Rotating before bounding: eight Pauli strings on five qubits

Each site has a spin ½ with Pauli matrices X, Y, Z, and a string is a product of these. Enclose the lowest eigenvalue E₀ of
  (a) H = Z₁ + X₁Z₄ − Z₂X₃ + X₂Z₃ − 2Z₂Z₃ + X₂Y₄ − 2Z₁X₂Z₅ − Z₁Z₄Y₅
  (b) H = 3Z₁ − X₁Z₄ − Z₂X₃ + 2X₂Z₃ − 3Z₂Z₃ − 3X₂Y₄ − 3Z₁X₂Z₅ + Z₁Z₄Y₅
  (c) H = −2Z₁ − 4X₁Z₄ − 3Z₂X₃ − 2X₂Z₃ − 4Z₂Z₃ + 3X₂Y₄ − 2Z₁X₂Z₅ + Z₁Z₄Y₅

Bounds, including intermediate ones, are rounded outwards (lower ones down, upper ones up). Percentages come from the rounded numbers as printed.

(a) A sum Σ aP of mutually anticommuting strings squares to Σ a², so it is at least −√(Σ a²). Splitting the terms into such groups,
  −Z₂X₃ − 2Z₂Z₃ − 2Z₁X₂Z₅ ≥ −√(1 + 4 + 4) = −3
  X₁Z₄ + X₂Y₄ − Z₁Z₄Y₅ ≥ −√(1 + 1 + 1) = −√3
  Z₁ + X₂Z₃ ≥ −2 (term by term)
and E₀ ≥ −5 − √3 ≥ −6.7321.

A unitary U = exp(iθG/2) keeps the spectrum but changes this bound, so G and θ can be chosen to improve it. A string P that anticommutes with G becomes U†PU = cP + i·sPG, where c = cos θ and s = sin θ. G = Y₂ with c = 0.96, s = 0.28 sends
  −Z₂X₃ → −0.96Z₂X₃ − 0.28X₂X₃, X₂Z₃ → 0.96X₂Z₃ − 0.28Z₂Z₃, −2Z₂Z₃ → −1.92Z₂Z₃ − 0.56X₂Z₃, X₂Y₄ → 0.96X₂Y₄ − 0.28Z₂Y₄, −2Z₁X₂Z₅ → −1.92Z₁X₂Z₅ + 0.56Z₁Z₂Z₅
and gives H′ = Z₁ + X₁Z₄ − 0.96Z₂X₃ − 0.28X₂X₃ + 0.4X₂Z₃ − 2.2Z₂Z₃ + 0.96X₂Y₄ − 0.28Z₂Y₄ − 1.92Z₁X₂Z₅ + 0.56Z₁Z₂Z₅ − Z₁Z₄Y₅.

Grouping again,
  Z₁ ≥ −1
  −0.28X₂X₃ + 0.4X₂Z₃ − 0.28Z₂Y₄ ≥ −0.563
  −0.96Z₂X₃ − 2.2Z₂Z₃ − 1.92Z₁X₂Z₅ ≥ −3.074
  X₁Z₄ + 0.96X₂Y₄ + 0.56Z₁Z₂Z₅ − Z₁Z₄Y₅ ≥ −1.799
so E₀ ≥ −6.436.

For an upper bound, use the original H and take these blocks side by side (unnormalized, with Z = 1 on ↑):
  |↑↑↑⟩ − i|↑↓↑⟩ − 6|↓↑↑⟩ + i|↓↑↓⟩ − 6i|↓↓↑⟩ + |↓↓↓⟩ on sites 1, 4 and 5, with ⟨Z₁⟩ = −18/19, ⟨Y₄⟩ = 17/19, ⟨X₁Z₄⟩ = −6/19, ⟨Z₁Z₅⟩ = −17/19, ⟨Z₁Z₄Y₅⟩ = 6/19
  7|↑↑⟩ + |↑↓⟩ − 4|↓↑⟩ + |↓↓⟩ on sites 2 and 3, with ⟨X₂⟩ = −54/67, ⟨X₂Z₃⟩ = −58/67, ⟨Z₂X₃⟩ = 22/67, ⟨Z₂Z₃⟩ = 33/67
A term's mean is the product of its parts' means in the blocks. This gives ⟨H⟩ = −18/19 − 6/19 − 22/67 − 58/67 − 2·(33/67) + (−54/67)·(17/19) − 2·(−17/19)·(−54/67) − 6/19 = −7538/1273 ≤ −5.9214.

Hence −6.436 ≤ E₀ ≤ −5.9214, a gap of 8.7% of the trial energy's depth below the spectrum's mean (at 0). Numerically (uncertified) E₀ ≈ −6.2798, so the upper bound has 70% of the slack.

(b) Grouping the terms,
  −Z₂X₃ − 3Z₂Z₃ − 3X₂Y₄ ≥ −√(1 + 9 + 9) = −√19
  −X₁Z₄ − 3Z₁X₂Z₅ + Z₁Z₄Y₅ ≥ −√(1 + 9 + 1) = −√11
  3Z₁ + 2X₂Z₃ ≥ −5 (term by term)
and E₀ ≥ −5 − √11 − √19 ≥ −12.6756.

G = Y₂Z₃Y₄ with c = 0.6, s = 0.8 sends
  −X₁Z₄ → −0.6X₁Z₄ − 0.8X₁Y₂Z₃X₄, 2X₂Z₃ → 1.2X₂Z₃ − 1.6Z₂Y₄, −3Z₂Z₃ → −1.8Z₂Z₃ − 2.4X₂Y₄, −3X₂Y₄ → −1.8X₂Y₄ + 2.4Z₂Z₃, −3Z₁X₂Z₅ → −1.8Z₁X₂Z₅ + 2.4Z₁Z₂Z₃Y₄Z₅, Z₁Z₄Y₅ → 0.6Z₁Z₄Y₅ + 0.8Z₁Y₂Z₃X₄Y₅
and gives H′ = 3Z₁ − 0.6X₁Z₄ − 0.8X₁Y₂Z₃X₄ − Z₂X₃ + 1.2X₂Z₃ − 1.6Z₂Y₄ + 0.6Z₂Z₃ − 4.2X₂Y₄ − 1.8Z₁X₂Z₅ + 2.4Z₁Z₂Z₃Y₄Z₅ + 0.6Z₁Z₄Y₅ + 0.8Z₁Y₂Z₃X₄Y₅.

Grouping again,
  3Z₁ − 0.8X₁Y₂Z₃X₄ − 0.6X₁Z₄ ≥ −3.163
  −Z₂X₃ − 4.2X₂Y₄ + 2.4Z₁Z₂Z₃Y₄Z₅ ≥ −4.94
  1.2X₂Z₃ + 0.6Z₂Z₃ + 0.8Z₁Y₂Z₃X₄Y₅ ≥ −1.563
  −1.6Z₂Y₄ − 1.8Z₁X₂Z₅ + 0.6Z₁Z₄Y₅ ≥ −2.482
so E₀ ≥ −12.148.

For an upper bound, use the original H and take these blocks side by side:
  |↓↑⟩ − i|↓↓⟩ on sites 1 and 4, with ⟨Z₁⟩ = ⟨Y₄⟩ = −1, ⟨X₁Z₄⟩ = ⟨Z₁Z₄⟩ = 0
  7|↑↑↑⟩ − 5|↓↑↑⟩ + |↓↓↑⟩ on sites 2, 3 and 5, with ⟨X₂⟩ = ⟨X₂Z₃⟩ = ⟨X₂Z₅⟩ = −14/15, ⟨Y₅⟩ = 0, ⟨Z₂X₃⟩ = 2/15, ⟨Z₂Z₃⟩ = 1/3
This gives ⟨H⟩ = 3·(−1) − 2/15 + 2·(−14/15) − 3·(1/3) − 3·(−14/15)·(−1) − 3·(−1)·(−14/15) = −58/5 = −11.6.

Hence −12.148 ≤ E₀ ≤ −11.6, a gap of 4.7% of the trial energy's depth below the spectrum's mean (at 0). Numerically E₀ ≈ −11.9586, so the upper bound has 65% of the slack.

(c) Grouping the terms,
  −3Z₂X₃ − 4Z₂Z₃ + 3X₂Y₄ ≥ −√(9 + 16 + 9) = −√34
  −4X₁Z₄ − 2Z₁X₂Z₅ + Z₁Z₄Y₅ ≥ −√(16 + 4 + 1) = −√21
  −2Z₁ − 2X₂Z₃ ≥ −4 (term by term)
and E₀ ≥ −4 − √21 − √34 ≥ −14.4136.

G = Y₁Z₄ with c = 0.96, s = 0.28 sends
  −2Z₁ → −1.92Z₁ − 0.56X₁Z₄, −4X₁Z₄ → −3.84X₁Z₄ + 1.12Z₁, 3X₂Y₄ → 2.88X₂Y₄ − 0.84Y₁X₂X₄, −2Z₁X₂Z₅ → −1.92Z₁X₂Z₅ − 0.56X₁X₂Z₄Z₅, Z₁Z₄Y₅ → 0.96Z₁Z₄Y₅ + 0.28X₁Y₅
and gives H′ = −0.8Z₁ − 4.4X₁Z₄ − 3Z₂X₃ − 2X₂Z₃ − 4Z₂Z₃ + 2.88X₂Y₄ − 0.84Y₁X₂X₄ − 1.92Z₁X₂Z₅ − 0.56X₁X₂Z₄Z₅ + 0.96Z₁Z₄Y₅ + 0.28X₁Y₅.

Grouping again,
  −0.8Z₁ − 0.56X₁X₂Z₄Z₅ + 0.28X₁Y₅ ≥ −1.016
  −3Z₂X₃ − 4Z₂Z₃ − 0.84Y₁X₂X₄ + 2.88X₂Y₄ ≥ −5.831
  −2X₂Z₃ ≥ −2
  −4.4X₁Z₄ − 1.92Z₁X₂Z₅ + 0.96Z₁Z₄Y₅ ≥ −4.896
so E₀ ≥ −13.743.

For an upper bound, use the original H and take these blocks side by side:
  i|↑↑↑⟩ + 6|↑↑↓⟩ + |↑↓↑⟩ + 6i|↑↓↓⟩ + 2|↓↑↓⟩ − 2i|↓↓↓⟩ on sites 1, 4 and 5, with ⟨Z₁⟩ = 33/41, ⟨Y₄⟩ = 31/41, ⟨X₁Z₄⟩ = 24/41, ⟨Z₁Z₅⟩ = −31/41, ⟨Z₁Z₄Y₅⟩ = −12/41
  2|↑↑⟩ + 3|↑↓⟩ + |↓↑⟩ − 5|↓↓⟩ on sites 2 and 3, with ⟨X₂⟩ = −2/3, ⟨X₂Z₃⟩ = 34/39, ⟨Z₂X₃⟩ = 22/39, ⟨Z₂Z₃⟩ = 19/39
This gives ⟨H⟩ = −2·(33/41) − 4·(24/41) − 3·(22/39) − 2·(34/39) − 4·(19/39) + 3·(−2/3)·(31/41) − 2·(−31/41)·(−2/3) − 12/41 ≤ −12.1488.

Hence −13.743 ≤ E₀ ≤ −12.1488, a gap of 13% of the trial energy's depth below the spectrum's mean (at 0). Numerically E₀ ≈ −12.8918, so the lower bound has 53% of the slack.